Stark shift of isopropylphosphine at 15 kV/cm

Treat isopropylphosphine (SMILES CC(C)P), with the dihedral H–C–P–(lone pair) near 60°, as a rigid rotor with principal axes a, b and c, ignoring nuclear spin and any torsion or inversion (whose tunnelling can average away a component of a real dipole). Its calculated dipole (B3LYP/def2-SVPD) is 1.13 D along the a axis, 0.44 D along the b axis and 0.05 D along the c axis. With no angular momentum about the field, a state is a function of the field's direction n = (x, y, z) in the frame (a, b, c). In GHz, with its rounded rotational constants, a coupling of 0.5034 per D·kV/cm and L = −i n×∇ on the unit sphere,

H = 7.57 L_x² + 4.14 L_y² + 2.98 L_z² − 8.53x − 3.32y − 0.38z.

Bound its lowest eigenvalue E, and how well 15 kV/cm orients the dipole. All claims are about this model, not about experiment.

Bounds, including derived ones and any figure marked "at least", are rounded outwards (lower ones down, upper ones up), and the field term's minimum is rounded down. Gaps and percentages come from the printed bounds.

The field term alone gives E ≥ −9.16121. To use the kinetic energy, take Barta's bound E ≥ min Hψ/ψ with ψ = exp(k·n). The linear part of this local energy is (7.12k_x − 8.53)x + (10.55k_y − 3.32)y + (11.71k_z − 0.38)z, and the rest is −7.57(n×k)_x² − 4.14(n×k)_y² − 2.98(n×k)_z². Cancelling the linear part, with k ≈ (1.2, 0.315, 0.0325), proves E ≥ −6.70. The better choice k = (0.76, 0.22, 0.024) has

Hψ/ψ ≈ −3.1188x − 0.999y − 0.099z − 0.1466x² + 0.9965xy + 0.151xz − 1.7256y² + 0.0799yz − 2.7577z².

Add 2.762(x² + y² + z² − 1), which is zero, and complete the squares:

2.615(x + 0.1905y + 0.02887z − 0.5962)² + 0.9415(y + 0.02717z − 0.215)² + 0.001472(z + 0.7096)² − 3.736.

Done in exact fractions, this gives E ≥ −3.737.

From above, k = (0.94, 0.27, 0.03) has |⟨n⟩| = coth 2|k| − 1/(2|k|) = 0.529737, with |k| = 0.978468, and energy (0.529737/0.978468)(3.56·0.94² + 5.275·0.27² + 5.855·0.03² − 8.53·0.94 − 3.32·0.27 − 0.38·0.03). Hence E ≤ −2.918.

For a convergent ladder, keep the spherical harmonics up to J, and within the rest replace the field term by its minimum, about −9.16121. That lowers H and leaves only shell J + 1 coupled; higher shells lie above 2.98(J + 2)(J + 3) − 9.16121. At J = 0 the coupled levels solve E = −8.53²/[3(−2.041 − E)] − 3.32²/[3(1.389 − E)] − 0.38²/[3(2.549 − E)], and the bound is the least of all these.

J | lower | Ritz (upper) | gap/|E| | time
0 | −6.3 | 0 | 214% | 4 ms
1 | −3.07 | −2.73 | 12% | 5 ms
2 | −2.9451 | −2.9400 | 0.17% | 5 ms
3 | −2.944075 | −2.944045 | 0.0010% | 6 ms
4 | −2.9440707 | −2.9440706 | 3.4×10⁻⁶% | 7 ms

So the exponentials miss E by 27% from below and 0.89% from above, and the ladder passes them at J = 1 and J = 2. Second-order perturbation theory, −(8.53²/7.12 + 3.32²/10.55 + 0.38²/11.71)/3 = −3.759, is too low by at least 0.81. Harmonic libration about the field, with quanta 7.396 and 9.173, gives half their sum less 9.16121, or −0.877, too high by at least 2.0. Taken alone, the dipole along a gives [−2.6971, −2.6970], the dipole along b gives [−0.34048, −0.34047] and the dipole along c gives [−0.0041095, −0.0041094]; their sum is too low by at least 0.097.

E is concave in the field, and its slope against the relative field is −√(8.53² + 3.32² + 0.38²)⟨cos⟩, for the angle between dipole and field. At 14.85 and 15.15 kV/cm it is at least −2.89537 and −2.99301, against at most −2.94407 midway. So (−2.89537 + 2.94407)/0.01 ≤ √(8.53² + 3.32² + 0.38²)⟨cos⟩ ≤ (−2.94407 + 2.99301)/0.01, and for isopropylphosphine ⟨cos⟩ lies in [0.5315, 0.5343]. The last Ritz state has ⟨n⟩ = (0.515, 0.146, 0.015), uncertified, for a dipole along (0.931, 0.362, 0.041). The next eigenvalue of this H, 7.12 above E without a field, lies in [7.870352, 7.870356] by the last row's matrices, which is 10.8144 to 10.8145 above it.

Gaps and ratios use the printed bounds unless stated. Intermediate decimals and uncertified values are each rounded from full precision, but the libration estimate uses the printed ones. The comparisons with E use the table's best bounds, which are tighter than the worked exponentials'.